Weighted clusters for the spin-1/2 Heisenberg model on a modulated ruby lattice, J = (0.3, −0.5, 1, 1)

Spins 1/2 sit on an infinite ruby lattice with a periodic pattern of couplings. Its 2D cell has six sites (A1 to A3, B1 to B3), and B2(0,−1) is B2 shifted by (0,−1) cells. Each cell's twelve bonds form four symmetry classes:
class 1, J₁ = 0.3: A1–A2, A1–A3, A2–A3 (making triangles)
class 2, J₂ = −0.5: A1–B1, A2–B2(0,−1), A3–B3(−1,0) (making dimers)
class 3, J₃ = 1: B1–B2, B1–B3, B2–B3 (making triangles)
class 4, J₄ = 1: A1–B3(0,−1), A2–B1(−1,0), A3–B2 (making dimers)
H = Σ J Sᵢ·Sⱼ counts each bond once, with ħ = 1. Bound the ground-state energy per site, e.

Bounds are rounded outwards (lower ones down, upper ones up). Gaps and percentages come from the printed numbers.

Let c₁, c₂, c₃, c₄ be the means of ⟨S·S⟩ over each class. Then e = 0.15 c₁ − 0.25 c₂ + 0.5 c₃ + 0.5 c₄. Adding angular momenta shows −c₂ ≥ −1/4 on a bond, c₃ + c₄ ≥ −1 on a two-arm star (B1, B2, A2(1,0)), 2c₁ + c₄ ≥ −5/4 on a three-arm star (A1, A2, A3, B3(0,−1)) and 2c₃ + c₄ ≥ −5/4 on a three-arm star (B1, B2, B3, A2(1,0)). Multiplying by 0.25, 0.35, 0.075 and 0.075 and summing gives e ≥ −0.6000.

Any state bounds e from above. These repeat a unit along the given cell vectors, perhaps with commuting or disjoint gates on top, so that interval arithmetic can evaluate them on the infinite lattice.
optimized unit | repeated by | e ≤
six unentangled spins | (1,0) (0,1) | −0.2466
six spins with 12 commuting gates exp(−iθSᶻSᶻ), one a bond, in local axes | (1,0) (0,1) | −0.3810
one 12-site cluster | (1,0) (1,−2) | −0.4187
one 12-site cluster joined by two 4-site gates | (1,0) (1,−2) | −0.4191

For Anderson's cluster bound, spread one cell's total couplings, 0.9 for c₁, −1.5 for c₂, 3 for c₃ and 3 for c₄, over the matching terms in a cluster, to make an operator W. Averaged over its symmetry copies, ⟨W⟩ = 6e in the ground state, so e ≥ λ/6 for its lowest eigenvalue λ. The weights can be tuned, and other terms added with weights that cancel over equivalent places, since neither changes that average. These are five of 46 clusters tried with tuned weights, each the best trade-off of bound and simplicity in its size range, except IV, picked as a weaker contrast:
I, a square with two of its six neighbours: A1, A3, B2, B1, B3, B3(0,−1)
II, B1 with its four neighbours and three further sites: B1, B2, B3, A1, A2(1,0), A3, A3(1,0), B3(0,−1)
III, B1 with its four neighbours and six further sites: B1, B2, B3, A1, A2(1,0), A3, A3(1,0), A1(0,1), A2(0,1), A2, B3(0,−1)
IV, a class-1 triangle with its six neighbours and three further sites: A1, A2, A3, B1, B2(0,−1), B3(−1,0), B2, B1(−1,0), B3(0,−1), B3, B1(0,−1), B2(−1,0)
V, B1 with its four neighbours and eight further sites: B1, B2, B3, A1, A2(1,0), A3, A3(1,0), A1(0,1), A2(0,1), A1(1,0), A2, B2(1,−1), B3(0,−1)

The table has certified lower bounds on e, with the number of free weights in brackets. The gap is from a row's best bound to the best trial state's energy, relative to that energy's magnitude, 0.4191.
cluster | sites | bonds by class | equal weights | tuned weights | added pair terms | added four-site terms | gap | seconds
I | 6 | 1+1+3+2 | −0.5322 | −0.4642 (3) | none free | none free | 11% | <0.1
II | 8 | 2+2+3+3 | −0.4693 | −0.4498 (6) | −0.4465 (10) | −0.4458 (25) | 6.4% | 0.1
III | 11 | 5+3+3+4 | −0.4543 | −0.4388 (11) | −0.4387 (29) | not run | 4.7% | 0.4
IV | 12 | 3+3+9+3 | −0.5191 | −0.4465 (2) | none free | none free | 6.5% | 0.3
V | 13 | 7+4+3+4 | −0.4635 | −0.4383 (14) | −0.4341 (46) | not run | 3.6% | 14
On V, tuned weights close 57% of the gap from −0.4635 and added pair terms 9.5%. The 11 sites of III beat the 12 of IV by 0.0078.

Number the sites of III from 1 to 11. Each row's terms share its weight evenly.
for | terms | equal weight | mean in a ground state of that W | tuned weight
c₁ | 4–6 | 0.18 | 0.013 | 0.31
c₁ | 4–10 | 0.18 | −0.091 | 0.02
c₁ | 5–7 | 0.18 | −0.205 | 0.22
c₁ | 6–10 | 0.18 | −0.299 | 0.06
c₁ | 8–9 | 0.18 | 0.027 | 0.29
c₂ | 1–4 | −0.5 | 0.090 | −0.5
c₂ | 2–9 | −0.5 | 0.171 | −0.5
c₂ | 3–7 | −0.5 | 0.136 | −0.5
c₃ | 1–2 | 1 | −0.226 | 1
c₃ | 1–3 | 1 | −0.122 | 0.98
c₃ | 2–3 | 1 | −0.191 | 1.02
c₄ | 1–5 | 0.75 | −0.607 | 0.92
c₄ | 2–6 | 0.75 | −0.548 | 1.05
c₄ | 3–8 | 0.75 | −0.636 | 1
c₄ | 4–11 | 0.75 | −0.727 | 0.03
Equal weights let c₄ be −0.727 on 4–11 but −0.548 on the equivalent 2–6. Tuning gives these two terms the weights 0.030 and 1.1, and both means become −0.642 in a mixture of the tuned W's lowest states. For total Sᶻ = 1/2, 3/2, 5/2, 7/2, 9/2, W's lowest levels are −2.6330, −2.6330, −2.5865, −1.7842, −0.6562, and no other sector goes below the least of them. With these rounded weights, interval Cholesky factorization proves W ≥ −2.6331, so e ≥ −0.4389. The table's −0.4388 comes from a separate certificate, with the weights tuned to seven decimals.

The best lower bound is the table's entry for V with added pair terms, whose certificate isn't printed. So −0.4341 ≤ e ≤ −0.4191, which is 0.1725 to 0.1875 below the unentangled state's −0.2466. Diagonalizing 18 sites with periods (1,1) (1,−2) gives an uncertified −0.4298.
uncertified mean | optimum of cluster V | best trial state | difference × coefficient in e
c₁ | −0.0867 | −0.0110 | 0.0114
c₂ | 0.0813 | 0.0132 | 0.0170
c₃ | −0.1557 | −0.1505 | 0.0026
c₄ | −0.6456 | −0.6779 | −0.0162
The last column adds up to 0.0148, which differs from cluster V's gap of 0.0150 owing to rounding.

Retuning cluster V, without added terms, at other values of J₁ gives these bounds, beside its uncertified means:
J₁ | e ≥ | c₁ | c₂ | c₃ | c₄
−0.3 | −0.4481 | 0.13 | 0.14 | −0.16 | −0.62
−0.1 | −0.4375 | 0.08 | 0.13 | −0.16 | −0.64
0.1 | −0.4327 | −0.003 | 0.11 | −0.15 | −0.65
0.5 | −0.4498 | −0.14 | 0.11 | −0.16 | −0.62
0.7 | −0.4649 | −0.17 | 0.11 | −0.17 | −0.59
1.1 | −0.5017 | −0.20 | 0.11 | −0.18 | −0.55
Used as a trial state at another J₁, the original ground state has energy e + (0.5 c₁)(J₁ − 0.3), which can't be below that row's bound. Since e ≤ −0.4191, J₁ = 1.1 gives c₁ ≥ (−0.5017 + 0.4191)/0.4 ≥ −0.207 and J₁ = −0.1 gives c₁ ≤ (−0.4375 + 0.4191)/(−0.2) ≤ 0.092.